Is the ground state in a magnetic field rotationally symmetric?

(a) A particle in the plane has H = −∇² − BL + B²r²/4 + v, with L its angular momentum, B = 1 and v = r/4 + 1/r. Let E(m) be its lowest energy with L = m. Without a field the ground state has m = 0. Prove or refute that it still has.
(b) As in (a), with v = 4r + 1/r.

Bounds are rounded outwards (lower ones down, upper ones up). Differences and percentages come from the rounded numbers as printed.

(a) For ψ = rᵐe^(imθ)f(r) with m ≥ 0, f is a radial function in 2m + 2 dimensions with V = v + B²r²/4 − mB, and E(−m) = E(m) + 2mB.

For m = 2, V = r²/4 + r/4 − 2 + 1/r. The state f = e^(−a²r²/2) has ⟨rⁿ⁺²⟩/⟨rⁿ⟩ = (n + 6)/(2a²) and ⟨r⟩ = 15√π/(16a), and kinetic energy 3a². So ⟨H⟩ = 3a² + 3/(4a²) + 15√π/(64a) − 2 + 3√π·a/8, which has a minimum near a = 0.713, and a = 3/4 gives E(2) ≤ 27/16 + 4/3 + 5√π/16 − 2 + 9√π/32 = 49/48 + 19√π/32 < 2.074.

For m = 0, V = r²/4 + r/4 + 1/r. For real W(r), integrating ‖ψ′ + Wψ‖² by parts gives H = A†A + U, with A = d/dr + W and U = V + div W − W², where div W = W′ + W/r (it is enough to treat ψ that vanish near r = 0). As A†A ≥ 0, E(0) ≥ inf U, and a number lies under U if the difference can be written with no negative term. With W = br + a, U = (1/4 − b²)r² + (1/4 − 2ab)r + 2b − a² + (a + 1)/r, and inf U is largest near a = −0.233 and b = 0.500. For W = r/2 − 1/4,
  div W = 1 − 1/(4r) and W² = r²/4 − r/4 + 1/16
  U = r/2 + 15/16 + 3/(4r)
  r(U − 171/80) = r²/2 − 6r/5 + 3/4 = (1/2)(r − 6/5)² + 3/100 ≥ 0
so E(0) ≥ 171/80 > 2.137.

So the claim is false. Uncertified, the levels for m = 0 to 4 are 2.3937, 2.0904, 2.0561, 2.0743 and 2.1094. The proved E(0) − E(2) ≥ 2.137 − 2.074 = 0.063 is 19% of the numerical difference.

(b) For m = 0, V = r²/4 + 4r + 1/r. The state ψ = e^(−a²r²/2) has ⟨rⁿ⁺²⟩/⟨rⁿ⟩ = (n + 2)/(2a²) and ⟨r⟩ = √π/(2a), and kinetic energy a². So ⟨H⟩ = a² + 1/(4a²) + 2√π/a + √π·a, which has a minimum near a = 1.03, and a = 1 gives E(0) ≤ 1 + 1/4 + 2√π + √π = 5/4 + 3√π < 6.57.

For m = 1, V = r²/4 + 4r − 1 + 1/r. For real W(r), integrating ‖f′ + Wf‖² by parts gives H = A†A + U, with A = d/dr + W and U = V + div W − W², where div W = W′ + 3W/r (it is enough to treat f that vanish near r = 0). As A†A ≥ 0, E(1) ≥ inf U, and a number lies under U if the difference can be written with no negative term. With W = br + a, U = (1/4 − b²)r² + (4 − 2ab)r − a² + 4b − 1 + (3a + 1)/r, and inf U is largest near a = 0.864 and b = 0.500. For W = r/2 + 1,
  div W = 2 + 3/r and W² = r²/4 + r + 1
  U = 3r + 4/r
  r(U − 48/7) = 3r² − 48r/7 + 4 = 3(r − 8/7)² + 4/49 ≥ 0
so E(1) ≥ 48/7 > 6.85.

With the same W, each further unit of m adds 2W/r − B = 2/r to U. So the bound holds for every m ≥ 1, and the claim is true here.

Uncertified, the levels for m = 0 to 2 are 6.506, 7.638 and 9.007. The proved E(1) − E(0) ≥ 6.85 − 6.57 = 0.28 is 25% of the numerical difference.